Anticommuting sets for a cluster–Ising model on a graph of six sites and seven bonds

Each site has a spin ½ with Pauli matrices X, Y, Z, and a string is a product of these. Enclose the lowest eigenvalue E₀ of
  (a) H = −2X₁Z₂Z₃ − 2Z₁X₂Z₃ − 4Z₁Z₂X₃Z₄Z₅ − 3Z₃X₄Z₆ − 3Z₃X₅Z₆ − 4Z₄Z₅X₆ + X₁X₂ + 2X₁X₃ + 2X₂X₃ + X₃X₄ + X₃X₅ + X₄X₆ + X₅X₆
  (b) H = −2X₁Z₂Z₃ − 2Z₁X₂Z₃ − 2Z₁Z₂X₃Z₄Z₅ − Z₃X₄Z₆ − Z₃X₅Z₆ − 3Z₄Z₅X₆ − 2X₁X₂ + 3X₁X₃ + 3X₂X₃ − 2X₃X₄ − 2X₃X₅ − 2X₄X₆ − 2X₅X₆

Bounds are rounded outwards (lower ones down, upper ones up). Percentages come from the rounded numbers as printed.

(a) Giving each term its own lowest eigenvalue, E₀ ≥ −27. These terms anticommute:
  X₁Z₂Z₃ with X₁X₂, X₁X₃, X₃X₄, X₃X₅
  Z₁X₂Z₃ with X₁X₂, X₂X₃, X₃X₄, X₃X₅
  Z₁Z₂X₃Z₄Z₅ with X₁X₃, X₂X₃, X₃X₄, X₃X₅, X₄X₆, X₅X₆
  Z₃X₄Z₆ with X₁X₃, X₂X₃, X₃X₄, X₃X₅, X₄X₆, X₅X₆
  Z₃X₅Z₆ with X₁X₃, X₂X₃, X₃X₄, X₃X₅, X₄X₆, X₅X₆
  Z₄Z₅X₆ with X₃X₄, X₃X₅, X₄X₆, X₅X₆
A sum Σ aP of mutually anticommuting strings squares to Σ a², so it is at least −√(Σ a²). Splitting the terms into such groups,
  2X₁X₃ − 3Z₃X₅Z₆ ≥ −√(4 + 9) = −√13
  2X₂X₃ − 4Z₁Z₂X₃Z₄Z₅ ≥ −√(4 + 16) = −2√5
  −2Z₁X₂Z₃ + X₃X₅ ≥ −√(4 + 1) = −√5
  −2X₁Z₂Z₃ + X₃X₄ ≥ −√(4 + 1) = −√5
  X₄X₆ − 3Z₃X₄Z₆ ≥ −√(1 + 9) = −√10
  X₅X₆ − 4Z₄Z₅X₆ ≥ −√(1 + 16) = −√17
  X₁X₂ ≥ −1
and E₀ ≥ −1 − 4√5 − √10 − √13 − √17 ≥ −20.8353.

Putting a = ⟨P⟩ gives Σ⟨P⟩² ≤ 1 on any such set. These inequalities can be added with weights, even where the sets overlap. The weighted sets
  2 × {Z₁X₂Z₃, X₂X₃}
  2 × {X₁Z₂Z₃, X₁X₂}
  1 × {Z₁Z₂X₃Z₄Z₅, X₁X₃}
  2 × {Z₁Z₂X₃Z₄Z₅, X₂X₃}
  1 × {Z₁Z₂X₃Z₄Z₅, X₃X₅}
  2 × {Z₄Z₅X₆, X₃X₄}
  1 × {Z₄Z₅X₆, X₃X₅}
  1 × {Z₄Z₅X₆, X₄X₆}
  1 × {Z₃X₄Z₆, X₄X₆}
  2 × {Z₃X₄Z₆, X₅X₆}
  3 × {Z₃X₅Z₆, X₁X₃}
add up to 2⟨X₁Z₂Z₃⟩² + 2⟨Z₁X₂Z₃⟩² + 4⟨Z₁Z₂X₃Z₄Z₅⟩² + 3⟨Z₃X₄Z₆⟩² + 3⟨Z₃X₅Z₆⟩² + 4⟨Z₄Z₅X₆⟩² + 2⟨X₁X₂⟩² + 4⟨X₁X₃⟩² + 4⟨X₂X₃⟩² + 2⟨X₃X₄⟩² + 2⟨X₃X₅⟩² + 2⟨X₄X₆⟩² + 2⟨X₅X₆⟩² ≤ 18. By Cauchy–Schwarz, with each squared coupling divided by its coefficient in that sum,
  ⟨H⟩² ≤ 18·(4/2 + 4/2 + 16/4 + 9/3 + 9/3 + 16/4 + 1/2 + 4/4 + 4/4 + 1/2 + 1/2 + 1/2 + 1/2) = 405,
so E₀ ≥ −9√5 ≥ −20.1247.

For an upper bound, take the state with Z₁X₂Z₃ = X₁Z₂Z₃ = Z₁Z₂X₃Z₄Z₅ = Z₄Z₅X₆ = Z₃X₄Z₆ = Z₃X₅Z₆ = 1. Only products of the fixed strings have nonzero means, so ⟨X₁X₂⟩ = ⟨X₁X₃⟩ = ⟨X₂X₃⟩ = ⟨X₃X₄⟩ = ⟨X₃X₅⟩ = ⟨X₄X₆⟩ = ⟨X₅X₆⟩ = 0. This gives ⟨H⟩ = −2 − 2 − 4 − 3 − 3 − 4 = −18.

Hence −20.1247 ≤ E₀ ≤ −18, a gap of 12% of the trial energy's depth below the spectrum's mean (at 0). Numerically (uncertified) E₀ ≈ −18.6782, so the lower bound has 68% of the slack. In the numerical ground state the sets have Σ⟨P⟩² ≈ 0.93, 0.97, 0.94, 0.94, 0.94, 0.98, 0.98, 0.99, 0.95, 0.95, 0.94. Equality in the bound would need, among other things, ⟨X₁X₃⟩ ≈ −0.45, ⟨X₂X₃⟩ ≈ −0.45 and ⟨X₃X₄⟩ ≈ −0.45, where that state has −0.12, −0.12 and −0.14.

(b) Term by term, E₀ ≥ −27. Grouping the terms,
  3X₁X₃ − 2X₁Z₂Z₃ ≥ −√(9 + 4) = −√13
  3X₂X₃ − 2Z₁X₂Z₃ ≥ −√(9 + 4) = −√13
  −2X₃X₄ − 2Z₁Z₂X₃Z₄Z₅ ≥ −√(4 + 4) = −2√2
  −2X₃X₅ − 3Z₄Z₅X₆ ≥ −√(4 + 9) = −√13
  −2X₄X₆ − Z₃X₄Z₆ ≥ −√(4 + 1) = −√5
  −2X₅X₆ − Z₃X₅Z₆ ≥ −√(4 + 1) = −√5
  −2X₁X₂ ≥ −2
and E₀ ≥ −2 − 2√2 − 2√5 − 3√13 ≥ −20.1173.

The weighted sets
  6 × {Z₁X₂Z₃, X₂X₃}
  4 × {X₁Z₂Z₃, X₁X₂}
  2 × {X₁Z₂Z₃, X₁X₃}
  1 × {Z₁Z₂X₃Z₄Z₅, X₁X₃}
  3 × {Z₁Z₂X₃Z₄Z₅, X₃X₅}
  1 × {Z₁Z₂X₃Z₄Z₅, X₅X₆}
  4 × {Z₄Z₅X₆, X₃X₄}
  1 × {Z₄Z₅X₆, X₃X₅}
  4 × {Z₄Z₅X₆, X₄X₆}
  3 × {Z₃X₄Z₆, X₅X₆}
  3 × {Z₃X₅Z₆, X₁X₃}
add up to 6⟨X₁Z₂Z₃⟩² + 6⟨Z₁X₂Z₃⟩² + 5⟨Z₁Z₂X₃Z₄Z₅⟩² + 3⟨Z₃X₄Z₆⟩² + 3⟨Z₃X₅Z₆⟩² + 9⟨Z₄Z₅X₆⟩² + 4⟨X₁X₂⟩² + 6⟨X₁X₃⟩² + 6⟨X₂X₃⟩² + 4⟨X₃X₄⟩² + 4⟨X₃X₅⟩² + 4⟨X₄X₆⟩² + 4⟨X₅X₆⟩² ≤ 32. By Cauchy–Schwarz,
  ⟨H⟩² ≤ 32·(4/6 + 4/6 + 4/5 + 1/3 + 1/3 + 9/9 + 4/4 + 9/6 + 9/6 + 4/4 + 4/4 + 4/4 + 4/4) = 1888/5,
so E₀ ≥ −19.4320.

For an upper bound, take these blocks side by side (unnormalized, with Z = 1 on ↑):
  5|↑↑↑⟩ − 3|↑↑↓⟩ + 4|↑↓↑⟩ − 4|↑↓↓⟩ + 4|↓↑↑⟩ − 4|↓↑↓⟩ + 3|↓↓↑⟩ − 5|↓↓↓⟩ on sites 1, 2 and 3, with ⟨X₃⟩ = −31/33, ⟨Z₃⟩ = 0, ⟨X₁X₂⟩ = 31/33, ⟨X₁X₃⟩ = ⟨X₂X₃⟩ = −32/33, ⟨X₁Z₂Z₃⟩ = ⟨Z₁X₂Z₃⟩ = 8/33, ⟨Z₁Z₂X₃⟩ = 1/33
  2|↑↑↑⟩ − 2|↑↑↓⟩ − 3|↑↓↑⟩ + 3|↑↓↓⟩ − 3|↓↑↑⟩ + 3|↓↑↓⟩ + 2|↓↓↑⟩ − 2|↓↓↓⟩ on sites 4, 5 and 6, with ⟨X₄⟩ = ⟨X₅⟩ = −12/13, ⟨X₄X₆⟩ = ⟨X₅X₆⟩ = 12/13, ⟨X₄Z₆⟩ = ⟨X₅Z₆⟩ = 0, ⟨Z₄Z₅⟩ = −5/13, ⟨Z₄Z₅X₆⟩ = 5/13
A term's mean is the product of its parts' means in the blocks. This gives ⟨H⟩ = −2·(8/33) − 2·(8/33) − 2·(1/33)·(−5/13) − 3·(5/13) − 2·(31/33) + 3·(−32/33) + 3·(−32/33) − 2·(−31/33)·(−12/13) − 2·(−31/33)·(−12/13) − 2·(12/13) − 2·(12/13) = −2425/143 ≤ −16.9580.

Hence −19.4320 ≤ E₀ ≤ −16.9580, a gap of 15% of the trial energy's depth below the spectrum's mean (at 0). Numerically E₀ ≈ −17.5057, so the lower bound has 78% of the slack. In the ground state the sets have Σ⟨P⟩² ≈ 0.91, 0.96, 0.91, 0.96, 0.83, 0.89, 0.88, 0.88, 0.94, 0.89, 0.96. Equality in the bound would need, among other things, ⟨X₁Z₂Z₃⟩ ≈ 0.55, ⟨Z₁X₂Z₃⟩ ≈ 0.55 and ⟨Z₁Z₂X₃Z₄Z₅⟩ ≈ 0.66, where that state has 0.17, 0.17 and 0.28.